Frustrating spins 1/2 on a fan of 4 triangles

All 6 sites have spin s = 1/2. H = Σ J Sᵢ·Sⱼ over 9 bonds:
J = 2 on 2–6, 4–6
J = 1 on 1–2, 2–3, 3–4, 4–5
J = x on 1–6, 3–6, 5–6
As x rises from 0, bound the first point x* at which the ground state's total spin changes.

Bounds are rounded outwards (lower ones down, upper ones up), and the intercepts and slopes of the states' lines are rounded up. Percentages come from the printed bounds.

Write H = A + xB. For x ≤ 0, Lieb–Mattis applies to the sublattices {1,3,5,6} and {2,4}, of spins 4×1/2 = 2 and 2×1/2 = 1, so S = 1. Let E be the lowest energy with S = 1, and F that of the other 3 sectors. Certified diagonalization (<0.1 s) gives, at x = 0:
S | multiplets | energy ≥ | slope ⟨B⟩ ≤
0 | 5 | −3.082 | 0.225
1 | 9 | −3.332 | 0.605
2 | 5 | −1.560 | 0.322
3 | 1 | 1.999 | 0.751

Split B into solvable pieces, with S(…) summing spins:
  S₆·S(1,3,5) ≥ −(1/2)×(3/2 + 1) = −1.25
So B ≥ −1.25. By Weyl, F ≥ −3.082 − 1.25x while E's state at x = 0 gives E ≤ −3.331 + 0.605x, so x* ≥ 0.249/1.855 ≥ 0.134.

E and F are concave, so they lie above their chords and below their states' lines ⟨A⟩ + x⟨B⟩. The spin holds while one of E's lines is under F's chords, and has changed once one of F's lines is under E's chords. A coarse scan first finds the spin changed at x = 2, so start there.
x = 2: E ≥ −3.31 with line −1.603 − 0.853x, and F ≥ −3.428 (S = 0) with line −1.044 − 1.191x.
  −3.331 + 0.605x minus F's chord is −0.249 at 0 and 1.307 at 2, so x* ≥ 2×0.249/1.556 ≥ 0.32.
  −1.044 − 1.191x minus E's chord is 2.288 at 0 and −0.116 at 2, so x* ≤ 2×2.288/2.404 ≤ 1.91.
x = 1: E ≥ −2.897 with line −3.021 + 0.126x, and F ≥ −2.869 (S = 0) with line −3.065 + 0.198x.
  −3.331 + 0.605x minus F's chord is −0.249 at 0 and 0.143 at 1, so x* ≥ 1×0.249/0.392 ≥ 0.63.
  −1.044 − 1.191x minus E's chord is 0.662 at 1 and −0.116 at 2, so x* ≤ 1 + 1×0.662/0.778 ≤ 1.86.
x = 0.8: E ≥ −2.94 with line −3.179 + 0.299x, and F ≥ −2.909 (S = 0) with line −3.072 + 0.206x.
  [0, 0.8] is safe: at worst, at 0.8, −2.939 < −2.909.
  [0.8, 1] is safe: at worst, where two of E's lines meet at 0.158/0.173, −2.905 < −2.887.
  −3.021 + 0.126x minus F's chord is −0.026 at 1 and 0.659 at 2, so x* ≥ 1 + 1×0.026/0.685 ≥ 1.03.
x = 1.5: E ≥ −2.974 with line −2.31 − 0.442x, and F ≥ −2.836 (S = 0) with line −1.067 − 1.178x.
  [1, 1.5] is safe: at worst, where two of E's lines meet at 0.711/0.568, −2.863 < −2.853.
  −2.31 − 0.442x minus F's chord is −0.137 at 1.5 and 0.234 at 2, so x* ≥ 1.5 + 0.5×0.137/0.371 ≥ 1.684.
  −1.044 − 1.191x minus E's chord is 0.1435 at 1.5 and −0.116 at 2, so x* ≤ 1.5 + 0.5×0.1435/0.2595 ≤ 1.777.
x = 1.8: E ≥ −3.151 with line −1.8525 − 0.7213x, and F ≥ −3.1901 (S = 0) with line −1.0536 − 1.1868x.
  −1.8525 − 0.7213x minus F's chord is −0.09845 at 1.5 and 0.03926 at 1.8, so x* ≥ 1.5 + 0.3×0.09845/0.13771 ≥ 1.714.
  −1.0536 − 1.1868x minus E's chord is 0.1402 at 1.5 and −0.03884 at 1.8, so x* ≤ 1.5 + 0.3×0.1402/0.17904 ≤ 1.735.
x = 1.72: E ≥ −3.0958 with line −1.9663 − 0.6566x, and F ≥ −3.0952 (S = 0) with line −1.0573 − 1.1847x.
  [1.5, 1.72] is safe: at worst, at 1.72, −3.0956 < −3.0952.
  −1.9663 − 0.6566x minus F's chord is −0.000452 at 1.72 and 0.04192 at 1.8, so x* ≥ 1.72 + 0.08×0.000452/0.042372 ≥ 1.7208.
  −1.0573 − 1.1847x minus E's chord is 0.000816 at 1.72 and −0.03876 at 1.8, so x* ≤ 1.72 + 0.08×0.000816/0.039576 ≤ 1.7217.

So 1.7208 ≤ x* ≤ 1.7217. The width is 0.052% of the lower end, and Weyl's bound reached 7.8% of that end. To first order in x, S = 0 would cross at (−3.082 + 3.332)/(0.605 − 0.225) ≈ 0.658. Classical spins start to cant near 0.610. Further diagonalization finds a ground state with S = 0 at x = 1.73, 2, 3, 5 and 10.